Positive operators on two qubits: is (A + B)² ≥ A²?

X, Y, Z are Pauli matrices, and a string is a product of them. Show that A and B are nonnegative, and decide whether (A + B)² ≥ A², as it would be for numbers.
  (a) A = 6 − 4Z₁X₂ + 3Z₂ + Y₁Y₂; B = 8 + 3Z₁X₂ + X₁Z₂ − 4Y₁Y₂
  (b) A = 7 − 2Z₁X₂ − 3Z₂ + 4Y₁Y₂; B = 7 − Z₁X₂ − 4X₁Z₂ − 2Y₁Y₂
  (c) A = 6 + 2Z₁X₂ + 4Z₂ + Y₁Y₂; B = 5 + 3Z₁X₂ − X₁Z₂ + Y₁Y₂
  (d) A = 6 − 2Z₁X₂ + Z₂ − 3Y₁Y₂; B = 9 + 4Z₁X₂ − 3X₁Z₂ + 2Y₁Y₂

Bounds are rounded outwards (lower ones down, upper ones up).

(a) A sum Σ aP of mutually anticommuting strings squares to Σ a², so it is at least −√(Σ a²). Splitting the terms into such groups,
  −4Z₁X₂ + 3Z₂ ≥ −√(16 + 9) = −5
  Y₁Y₂ ≥ −1
and A ≥ 0. Likewise
  3Z₁X₂ + X₁Z₂ − 4Y₁Y₂ ≥ −8 (term by term)
and B ≥ 0. If A and B commuted, that would settle it. But AB − BA = 18iZ₁Y₂ + 24iY₁X₂.

Anticommuting pairs drop out of the symmetric product: AB + BA = 64 − 40Y₁Y₂ + 50X₁Z₂ − 26Z₁X₂ + 6X₁ + 48Z₂, and B² = 90 − 58Y₁Y₂ − 8X₁Z₂ + 40Z₁X₂. The question is whether M = (A + B)² − A² = AB + BA + B² = 154 + 2H is nonnegative, where H = −49Y₁Y₂ + 21X₁Z₂ + 7Z₁X₂ + 3X₁ + 24Z₂.

Take the state (unnormalized, with Z = 1 on ↑):
  2|↑↑⟩ − 3|↑↓⟩ − 2|↓↑⟩ − 3|↓↓⟩ on sites 1 and 2, with ⟨X₁⟩ = 5/13, ⟨Z₂⟩ = −5/13, ⟨X₁Z₂⟩ = −1, ⟨Y₁Y₂⟩ = 12/13, ⟨Z₁X₂⟩ = −12/13
This gives ⟨H⟩ = −49·(12/13) + 21·(−1) + 7·(−12/13) + 3·(5/13) + 24·(−5/13) = −1050/13 ≤ −80.7692. Then ⟨M⟩ = 154 + 2·(−1050/13) = −98/13 ≤ −7.5384, so the inequality is false. M's least eigenvalue (uncertified) is about −7.616.

(b) Grouping the terms,
  −3Z₂ + 4Y₁Y₂ ≥ −√(9 + 16) = −5
  −2Z₁X₂ ≥ −2
and A ≥ 0. Likewise
  −Z₁X₂ − 4X₁Z₂ − 2Y₁Y₂ ≥ −7 (term by term)
and B ≥ 0. But AB − BA = 6iZ₁Y₂ − 12iY₁X₂.

Now AB + BA = 86 + 44Y₁Y₂ − 56X₁Z₂ − 74Z₁X₂ + 24X₁ − 42Z₂, and B² = 70 − 20Y₁Y₂ − 52X₁Z₂ + 2Z₁X₂. The question is whether M = AB + BA + B² = 156 + 6H is nonnegative, where H = 4Y₁Y₂ − 18X₁Z₂ − 12Z₁X₂ + 4X₁ − 7Z₂.

Take the state:
  3|↑↑⟩ + 2|↑↓⟩ + 3|↓↑⟩ − 2|↓↓⟩ on sites 1 and 2, with ⟨X₁⟩ = ⟨Z₂⟩ = 5/13, ⟨X₁Z₂⟩ = 1, ⟨Y₁Y₂⟩ = ⟨Z₁X₂⟩ = 12/13
This gives ⟨H⟩ = 4·(12/13) − 18 − 12·(12/13) + 4·(5/13) − 7·(5/13) = −345/13 ≤ −26.5384. Then ⟨M⟩ = 156 + 6·(−345/13) = −42/13 ≤ −3.2307, so the inequality is false. M's least eigenvalue is about −3.264.

(c) Grouping the terms,
  2Z₁X₂ + 4Z₂ ≥ −√(4 + 16) = −2√5
  Y₁Y₂ ≥ −1
and A ≥ 5 − 2√5 ≥ 0.52. Likewise
  3Z₁X₂ − X₁Z₂ + Y₁Y₂ ≥ −5 (term by term)
and B ≥ 0. But AB − BA = 24iZ₁Y₂ − 8iY₁X₂.

Now AB + BA = 74 + 18Y₁Y₂ − 2X₁Z₂ + 54Z₁X₂ − 8X₁ + 40Z₂, and B² = 36 + 4Y₁Y₂ − 4X₁Z₂ + 28Z₁X₂. The question is whether M = AB + BA + B² = 110 + 2H is nonnegative, where H = 11Y₁Y₂ − 3X₁Z₂ + 41Z₁X₂ − 4X₁ + 20Z₂.

Take the state:
  3|↑↑⟩ − 4|↑↓⟩ + 3|↓↑⟩ + 4|↓↓⟩ on sites 1 and 2, with ⟨X₁⟩ = ⟨Z₂⟩ = −7/25, ⟨X₁Z₂⟩ = 1, ⟨Y₁Y₂⟩ = ⟨Z₁X₂⟩ = −24/25
This gives ⟨H⟩ = 11·(−24/25) − 3 + 41·(−24/25) − 4·(−7/25) + 20·(−7/25) = −287/5 = −57.4. Then ⟨M⟩ = 110 + 2·(−57.4) = −4.8, so the inequality is false. M's least eigenvalue is about −4.812.

(d) Grouping the terms,
  Z₂ − 3Y₁Y₂ ≥ −√(1 + 9) = −√10
  −2Z₁X₂ ≥ −2
and A ≥ 4 − √10 ≥ 0.83. Likewise
  4Z₁X₂ − 3X₁Z₂ + 2Y₁Y₂ ≥ −9 (term by term)
and B ≥ 0. But AB − BA = 8iZ₁Y₂ − 4iY₁X₂.

Now AB + BA = 80 − 18Y₁Y₂ − 68X₁Z₂ + 30Z₁X₂ − 6X₁ + 18Z₂, and B² = 110 + 12Y₁Y₂ − 38X₁Z₂ + 60Z₁X₂. The question is whether M = AB + BA + B² = 190 + 2H is nonnegative, where H = −3Y₁Y₂ − 53X₁Z₂ + 45Z₁X₂ − 3X₁ + 9Z₂.

Take the state:
  5|↑↑⟩ − 6|↑↓⟩ + 5|↓↑⟩ + 6|↓↓⟩ on sites 1 and 2, with ⟨X₁⟩ = ⟨Z₂⟩ = −11/61, ⟨X₁Z₂⟩ = 1, ⟨Y₁Y₂⟩ = ⟨Z₁X₂⟩ = −60/61
This gives ⟨H⟩ = −3·(−60/61) − 53 + 45·(−60/61) − 3·(−11/61) + 9·(−11/61) = −5819/61 ≤ −95.3934. Then ⟨M⟩ = 190 + 2·(−5819/61) = −48/61 ≤ −0.7868, so the inequality is false. M's least eigenvalue is about −0.853.